A lower bound worked in full for BO₂⁻, (4e, 4o)

The model geometry is linear, with these bond lengths in Å: each B–O 1.26. H is the Coulomb Hamiltonian of 4 electrons in the 4 natural orbitals of a ¹Ag CASSCF/cc-pVTZ solution, with 9 inner orbitals (4 ag, 3 b₁u, 1 b₂u, 1 b₃u) kept full.

Orbitals (D2h labels; main atomic weights):
1 (b₂g), 2 (b₃g): nonbonding π; O 2p 99%
3 (b₂u), 4 (b₃u): π*(B–O); B 2p 62%, O 2p 26%, non-valence 12%

With E_pq = Σ_σ a†_pσ a_qσ, and leaving out the constant energy of the nuclei and inner orbitals, H = Σ h_pq E_pq + ½ Σ (pq|rs)(E_pq E_rs − δ_qr E_ps). The integrals below, rounded to whole millihartrees (mEh), define this finite model, whose lower bounds say nothing about the continuum. Those not related to them by permutation symmetry are zero.
h₁₁ = −1528, h₂₂ = −1528, h₃₃ = −841, h₄₄ = −841
(11|11) = 475, (22|22) = 475, (33|33) = 434, (44|44) = 434, (11|22) = 438, (11|33) = 406, (11|44) = 431, (22|33) = 431, (22|44) = 406, (33|44) = 404
(12|12) = 18, (13|13) = 9, (14|14) = 117, (23|23) = 117, (24|24) = 9, (34|34) = 15
(12|34) = 13, (13|24) = 9, (14|23) = 99

Enclose its lowest singlet energy E by a trial state and a certificate short enough to check.

Energy bounds are rounded outwards (lower ones down, upper ones up), and floors on eigenvalues and the certificate's constant are rounded down. Gaps come from the printed energies.

The determinant Φ with occupations |2200⟩ has E₀ = 2h₁₁ + 2h₂₂ + (11|11) + (22|22) + 4(11|22) − 2(12|12) = −3446. These orthogonal functions have its spin:
E₃₂E₄₁Φ, with squared norm 4 and coupling to Φ −2(13|24) + 4(14|23) = 378
E₃₂²Φ/2, with coupling to Φ (23|23) = 117, lies −2h₂₂ + 2h₃₃ − (22|22) + (33|33) − 4(11|22) + 4(11|33) + 2(12|12) − 2(13|13) = 1223 above it
E₄₁²Φ/2, with coupling to Φ (14|14) = 117
On Φ and these, H − E₀ has the lower triangle [0; 378, 5730; 117, 370, 1223; 117, 370, 0, 1223]. The coefficients 1, −0.05, −0.08, −0.08 give E ≤ −3446 − 39.3406/1.0228 ≤ −3484.46. Full CI, which is numerically exact, gives E ≤ −3485.600, so the correlation energy E₀ − E is 39.600 mEh.

On 4 electrons, H is a sum over pairs of K = (h + h′)/3 + v, where h and h′ act on the pair's two electrons and v is their repulsion. A singlet has on average 3 singlet and 3 triplet pairs. Each costs at least K's lowest eigenvalue for its spin (the D condition). The normalized pair 11 has 2×(−1528)/3 + 475 = −543.7, and 12 has (−1528 − 1528)/3 + 438 ± 18. Here are K's blocks, as rounded lower triangles, each with a floor on its eigenvalues that was proved by exact elimination.
Singlet 11, 22, 33, 44: [−543.7; 18.0, −543.7; 9.0, 117.0, −126.7; 117.0, 9.0, 15.0, −126.7] ≥ −587.9
Singlet 12, 34: [−562.7; 108.0, −141.7] ≥ −588.8
Singlet 13, 24: [−374.7; 112.0, −374.7] ≥ −486.7
Singlet 14, 23: [−241.7; 22.0, −241.7] ≥ −263.7
Triplet 12, 34: [−598.7; −90.0, −171.7] ≥ −616.9
Triplet 13, 24: [−392.7; −86.0, −392.7] ≥ −478.7
Triplet 14, 23: [−475.7; 4.0, −475.7] ≥ −479.7
So E ≥ −3×588.8 − 3×616.9 = −3617.1, a gap of 332% of the correlation energy.

Holes give the Q condition. The full shell has the Fock elements F₁₁ = −1528 + 475 + 2×438 − 18 + 2×406 − 9 + 2×431 − 117 = 1353, F₂₂ = −1528 + 475 + 2×438 − 18 + 2×431 − 117 + 2×406 − 9 = 1353, F₃₃ = −841 + 434 + 2×406 − 9 + 2×431 − 117 + 2×404 − 15 = 1934 and F₄₄ = −841 + 434 + 2×431 − 117 + 2×406 − 9 + 2×404 − 15 = 1934, and the energy tr(h + F) = 1836. Its 4 holes have −F for h and the same repulsion, and form 3 singlet and 3 triplet pairs.
Singlet 11, 22, 33, 44: [−427.0; 18.0, −427.0; 9.0, 117.0, −855.3; 117.0, 9.0, 15.0, −855.3] ≥ −896.2
Singlet 12, 34: [−446.0; 108.0, −870.3] ≥ −896.3
Singlet 13, 24: [−680.7; 112.0, −680.7] ≥ −792.7
Singlet 14, 23: [−547.7; 22.0, −547.7] ≥ −569.7
Triplet 12, 34: [−482.0; −90.0, −900.3] ≥ −918.9
Triplet 13, 24: [−698.7; −86.0, −698.7] ≥ −784.7
Triplet 14, 23: [−781.7; 4.0, −781.7] ≥ −785.7
So E ≥ 1836 − 3×896.3 − 3×918.9 = −3609.6, a gap of 313%.

Subtracting squares first does better. Let γ_pq = ⟨E_pq⟩ and Γ_pq,rs = Σ_στ ⟨a†_pσ a†_qτ a_sτ a_rσ⟩ = Γ_qp,sr = Γ_rs,pq in a real state, so that ⟨H⟩ = Σ h_pq γ_pq + ½ Σ (pr|qs) Γ_pq,rs. ‖B‖² is ⟨B†B⟩ summed over any spin components, P†_pq = a†_p↑a†_q↓ + a†_q↑a†_p↓ (one term if p = q), and σ_pq = a†_p σ a_q with Pauli's matrices.
s₁ = ‖E₁₄ + E₂₃ + 0.19E₃₂ + 0.19E₄₁‖² = 0.0361γ₁₁ + 0.0361γ₂₂ + γ₃₃ + γ₄₄ + 1.0361Γ₁₄,₄₁ + 1.0361Γ₂₃,₃₂ + 0.38Γ₁₁,₄₄ + 0.76Γ₁₂,₄₃ + 2.0722Γ₁₃,₄₂ + 0.38Γ₂₂,₃₃
s₂ = ‖P†₁₁ + P†₂₂ + 0.09P†₃₃ + 0.09P†₄₄‖² = 2.0162 − γ₁₁ − γ₂₂ − 0.0081γ₃₃ − 0.0081γ₄₄ + 0.5Γ₁₁,₁₁ + 0.5Γ₂₂,₂₂ + 0.00405Γ₃₃,₃₃ + 0.00405Γ₄₄,₄₄ + Γ₁₁,₂₂ + 0.09Γ₁₁,₃₃ + 0.09Γ₁₁,₄₄ + 0.09Γ₂₂,₃₃ + 0.09Γ₂₂,₄₄ + 0.0081Γ₃₃,₄₄
s₃ = ‖P†₁₁ − P†₂₂ + 0.07P†₄₄ − 0.07P†₃₃‖² = 2.0098 − γ₁₁ − γ₂₂ − 0.0049γ₃₃ − 0.0049γ₄₄ + 0.5Γ₁₁,₁₁ + 0.5Γ₂₂,₂₂ + 0.00245Γ₃₃,₃₃ + 0.00245Γ₄₄,₄₄ − Γ₁₁,₂₂ − 0.07Γ₁₁,₃₃ + 0.07Γ₁₁,₄₄ + 0.07Γ₂₂,₃₃ − 0.07Γ₂₂,₄₄ − 0.0049Γ₃₃,₄₄
s₄ = ‖E₁₃ + E₂₄ − 0.03E₃₁ − 0.03E₄₂‖² = 0.0009γ₁₁ + 0.0009γ₂₂ + γ₃₃ + γ₄₄ + 1.0009Γ₁₃,₃₁ + 1.0009Γ₂₄,₄₂ − 0.06Γ₁₁,₃₃ − 0.12Γ₁₂,₃₄ + 2.0018Γ₁₄,₃₂ − 0.06Γ₂₂,₄₄
s₅ = ‖E₂₃ − E₁₄ + 0.04E₄₁ − 0.04E₃₂‖² = 0.0016γ₁₁ + 0.0016γ₂₂ + γ₃₃ + γ₄₄ + 1.0016Γ₁₄,₄₁ + 1.0016Γ₂₃,₃₂ − 0.08Γ₁₁,₄₄ + 0.16Γ₁₂,₄₃ − 2.0032Γ₁₃,₄₂ − 0.08Γ₂₂,₃₃
s₆ = ‖σ₁₄ + σ₂₃ − 0.09σ₃₂ − 0.09σ₄₁‖² = 0.0243γ₁₁ + 0.0243γ₂₂ + 3γ₃₃ + 3γ₄₄ − 2.0162Γ₁₄,₁₄ − 1.0081Γ₁₄,₄₁ − 2.0162Γ₂₃,₂₃ − 1.0081Γ₂₃,₃₂ + 0.54Γ₁₁,₄₄ + 0.72Γ₁₂,₃₄ + 0.36Γ₁₂,₄₃ − 4.0324Γ₁₃,₂₄ − 2.0162Γ₁₃,₄₂ + 0.54Γ₂₂,₃₃
s₇ = ‖E₂₁ − E₁₂ + 0.93E₃₄ − 0.93E₄₃‖² = γ₁₁ + γ₂₂ + 0.8649γ₃₃ + 0.8649γ₄₄ + 2Γ₁₂,₂₁ + 1.7298Γ₃₄,₄₃ − 2Γ₁₁,₂₂ + 3.72Γ₁₃,₂₄ − 3.72Γ₁₄,₂₃ − 1.7298Γ₃₃,₄₄
s₈ = ‖E₁₂ + E₂₁ + 0.95E₃₄ + 0.95E₄₃‖² = γ₁₁ + γ₂₂ + 0.9025γ₃₃ + 0.9025γ₄₄ + 2Γ₁₂,₂₁ + 1.805Γ₃₄,₄₃ + 2Γ₁₁,₂₂ + 3.8Γ₁₃,₂₄ + 3.8Γ₁₄,₂₃ + 1.805Γ₃₃,₄₄

In ⟨H⟩ − 219.2s₁ − 93.7s₂ − 14s₃ − 81s₄ − 92.3s₅ − 35.3s₆ − 38s₇ − 7s₈, these coefficients change:
constant: −2.0162×93.7 − 2.0098×14 ≥ −217.06
γ₁₁: −1528 − 0.0361×219.2 + 93.7 + 14 − 0.0009×81 − 0.0016×92.3 − 0.0243×35.3 − 38 − 7 ≈ −1474.29
γ₂₂: −1528 − 0.0361×219.2 + 93.7 + 14 − 0.0009×81 − 0.0016×92.3 − 0.0243×35.3 − 38 − 7 ≈ −1474.29
γ₃₃: −841 − 219.2 + 0.0081×93.7 + 0.0049×14 − 81 − 92.3 − 3×35.3 − 0.8649×38 − 0.9025×7 ≈ −1377.76
γ₄₄: −841 − 219.2 + 0.0081×93.7 + 0.0049×14 − 81 − 92.3 − 3×35.3 − 0.8649×38 − 0.9025×7 ≈ −1377.76
Γ₁₁,₁₁: 237.5 − 0.5×93.7 − 0.5×14 = 183.65
Γ₁₂,₂₁: 18 − 2×38 − 2×7 = −72
Γ₁₃,₃₁: 9 − 1.0009×81 ≈ −72.07
Γ₁₄,₁₄: 431 + 2.0162×35.3 ≈ 502.17
Γ₁₄,₄₁: 117 − 1.0361×219.2 − 1.0016×92.3 + 1.0081×35.3 ≈ −166.97
Γ₂₂,₂₂: 237.5 − 0.5×93.7 − 0.5×14 = 183.65
Γ₂₃,₂₃: 431 + 2.0162×35.3 ≈ 502.17
Γ₂₃,₃₂: 117 − 1.0361×219.2 − 1.0016×92.3 + 1.0081×35.3 ≈ −166.97
Γ₂₄,₄₂: 9 − 1.0009×81 ≈ −72.07
Γ₃₃,₃₃: 217 − 0.00405×93.7 − 0.00245×14 ≈ 216.59
Γ₃₄,₄₃: 15 − 1.7298×38 − 1.805×7 ≈ −63.37
Γ₄₄,₄₄: 217 − 0.00405×93.7 − 0.00245×14 ≈ 216.59
Γ₁₁,₂₂: 18 − 93.7 + 14 + 2×38 − 2×7 = 0.3
Γ₁₁,₃₃: 9 − 0.09×93.7 + 0.07×14 + 0.06×81 ≈ 6.41
Γ₁₁,₄₄: 117 − 0.38×219.2 − 0.09×93.7 − 0.07×14 + 0.08×92.3 − 0.54×35.3 ≈ 12.61
Γ₁₂,₃₄: 18 + 0.12×81 − 0.72×35.3 ≈ 2.3
Γ₁₂,₄₃: 198 − 0.76×219.2 − 0.16×92.3 − 0.36×35.3 ≈ 3.93
Γ₁₃,₂₄: 26 + 4.0324×35.3 − 3.72×38 − 3.8×7 ≈ 0.38
Γ₁₃,₄₂: 198 − 2.0722×219.2 + 2.0032×92.3 + 2.0162×35.3 ≈ −0.16
Γ₁₄,₂₃: 26 + 3.72×38 − 3.8×7 = 140.76
Γ₁₄,₃₂: 18 − 2.0018×81 ≈ −144.15
Γ₂₂,₃₃: 117 − 0.38×219.2 − 0.09×93.7 − 0.07×14 + 0.08×92.3 − 0.54×35.3 ≈ 12.61
Γ₂₂,₄₄: 9 − 0.09×93.7 + 0.07×14 + 0.06×81 ≈ 6.41
Γ₃₃,₄₄: 15 − 0.0081×93.7 + 0.0049×14 + 1.7298×38 − 1.805×7 ≈ 67.41
Sharing each, unrounded, among its equal moments gives new integrals, and a new K.
Singlet 11, 22, 33, 44: [−615.56; 0.30, −615.56; 6.41, 12.61, −485.33; 12.61, 6.41, 67.41, −485.33] ≥ −617.08
Singlet 12, 34: [−616.86; 3.12, −577.87] ≥ −617.11
Singlet 13, 24: [−616.76; 0.11, −616.76] ≥ −616.87
Singlet 14, 23: [−615.49; −1.69, −615.49] ≥ −617.18
Triplet 12, 34: [−472.86; −0.81, −451.14] ≥ −472.90
Triplet 13, 24: [−472.61; 0.27, −472.61] ≥ −472.89
Triplet 14, 23: [−281.54; 142.45, −281.54] ≥ −423.99
So E ≥ −217.06 − 3×617.18 − 3×472.90 = −3487.30, a gap of 4.3%, and with the short trial state −3487.30 ≤ E ≤ −3484.46.

What each square buys, with the weights optimized afresh each time:
square | E ≥ with those up to it | E ≥ with all but it
s₁ | −3523.1 | −3588.0
s₂ | −3490.3 | −3520.0
s₃ | −3489.4 | −3487.2
s₄ | −3489.2 | −3488.9
s₅ | −3489.0 | −3489.1
s₆ | −3488.6 | −3488.6
s₇ | −3486.7 | −3488.6
s₈ | −3486.4 | −3486.7

A semidefinite program over all squares of aa, a†a† and a†a (DQG) certifies −3486.201 (a gap of 1.5%, in 0.02 s). Adding T1 and T2′, the sums of two squares of cubic operators whose three-electron terms cancel, gives −3485.742 (a gap of 0.36%, in 0.04 s).